Classical Heisenberg spins on the two-layer bcc(110) film, with J₁, J₁′ and J₂

The infinite two-layer bcc(110) film consists of the integer points (x, y, z) with z = 0 or 1 and x + y + z even, with metric R² = x² + 2y² + 2z². Each site has a classical unit vector S in three dimensions, and H = Σ J Sᵢ·Sⱼ, counting each pair once, with couplings labelled by symmetry class.

class | R² | example | pairs per site
1 | 3 | (0,0,0) to (1,1,0), Δz = 0 | 2
1′ | 3 | (0,0,0) to (1,0,1), Δz = ±1 | 1
2 | 4 | (0,0,0) to (0,1,1), Δz = ±1 | 1

Bound the ground-state energy per site, E₀, for (J₁, J₁′, J₂) = (−10, −9, 3), (10, 1, 2), (−5, 1, −1) and (4, 3, 4).

The Luttinger–Tisza method relaxes |S| = 1 on every site to ⟨|S|²⟩ = 1 on average. The energy is then a quadratic form in Fourier modes, so E₀ ≥ min λ(k), where λ is the lowest eigenvalue of Λ = ½ Σ J e^(ik·r), summed over the separations r from one sublattice to another. Here k·r = ux + vy, and the sublattices are those of (0,0,0) and (1,0,1). The nonzero upper entries are
Λ₁₁ = Λ₂₂ = 2J₁ cos u cos v
Λ₁₂ = J₁′ cos u + J₂ cos v

Symmetric points of the zone, with some exact eigenvalues, are:
k₁ = (0°, 0°): 2J₁ − J₁′ − J₂, 2J₁ + J₁′ + J₂
k₂ = (90°, 90°): 0 (×2)
k₃ = (0°, 180°): J₁′ − 2J₁ − J₂, J₂ − 2J₁ − J₁′

For (−10, −9, 3), in terms of each class's mean C = ⟨Sᵢ·Sⱼ⟩, the energy per site is E = −20C₁ − 9C₁′ + 3C₂ ≥ −32. A squared sum of the spins a, b, c, … of a cluster is never negative, and averaging it over the cluster's symmetry images constrains these means. Brackets give the classes of its pairs.
On the triangle a (0,0,0), b (1,1,0), c (1,0,1) [ab in class 1; ac in 1′; bc in 2], ⟨|2a − b − c|²⟩ = 6 − 4C₁ − 4C₁′ + 2C₂, so L₁ = 3 − 2C₁ − 2C₁′ + C₂ ≥ 0. So E + 26 = 3L₁ + 14(1 − C₁) + 3(1 − C₁′) ≥ 0.
In floating point, λ = −26, 0, 8 at the symmetric points. The least found is −26, at k₁.
Collinear spins at azimuth k·r + φ on the site at r (one φ for each sublattice), with k = (0°, 0°), φ = (0°, 0°), all at polar angle 90° (as whenever none is given), have C = (1, 1, 1) and E = −26. So E₀ = −26. Relative to the size of the upper bound, the gaps were 23% (bonds) and 0 (squares).

For (10, 1, 2), E = 20C₁ + C₁′ + 2C₂ ≥ −23.
On the sites of L₁, ⟨|a + 2b + c|²⟩ = 6 + 4C₁ + 2C₁′ + 4C₂, so L₂ = 3 + 2C₁ + C₁′ + 2C₂ ≥ 0. So E + 21 = L₂ + 18(1 + C₁) ≥ 0.
Here λ = 17, 0, −21 at the symmetric points. The least found is −21, at k₃.
Collinear spins with k = (0°, 180°), φ = (0°, 0°) have C = (−1, 1, −1) and E = −21. So E₀ = −21. The gaps were 9.5% (bonds) and 0 (squares). The lower bound used only ⟨|S|²⟩ = 1, so it holds for every mode. The uniform mode has eigenvalue 23, so at magnetization M, E ≥ −21 + 44M², and a field h ≥ 88, which adds −hM, saturates the spins.

For (−5, 1, −1), E = −10C₁ + C₁′ − C₂ ≥ −12.
On the tetrahedron a (0,0,0), b (1,1,0), c (1,0,1), d (0,1,1) [ab, cd in 1; ac, bd in 1′; ad, bc in 2], ⟨|b + d − a − c|²⟩ = 4 − 4C₁ + 4C₁′ − 4C₂, so L₃ = 1 − C₁ + C₁′ − C₂ ≥ 0. So E + 10 = L₃ + 9(1 − C₁) ≥ 0.
Here λ = −10, 0, 8 at the symmetric points. The least found is −10, at k₁.
Collinear spins with k = (0°, 0°), φ = (0°, 0°) have C = (1, 1, 1) and E = −10. So E₀ = −10. The gaps were 20% (bonds) and 0 (squares).

For (4, 3, 4), E = 8C₁ + 3C₁′ + 4C₂ ≥ −15.
On the sites of L₃, ⟨|a + b + c + d|²⟩ = 4 + 4C₁ + 4C₁′ + 4C₂, so L₄ = 1 + C₁ + C₁′ + C₂ ≥ 0. So E + 9 = 3L₄ + 5(1 + C₁) + (1 + C₂) ≥ 0.
Here λ = 1, 0, −9 at the symmetric points. The least found is −9, at k₃.
Collinear spins with k = (0°, 180°), φ = (0°, 0°) have C = (−1, 1, −1) and E = −9. So E₀ = −9. The gaps were 67% (bonds) and 0 (squares).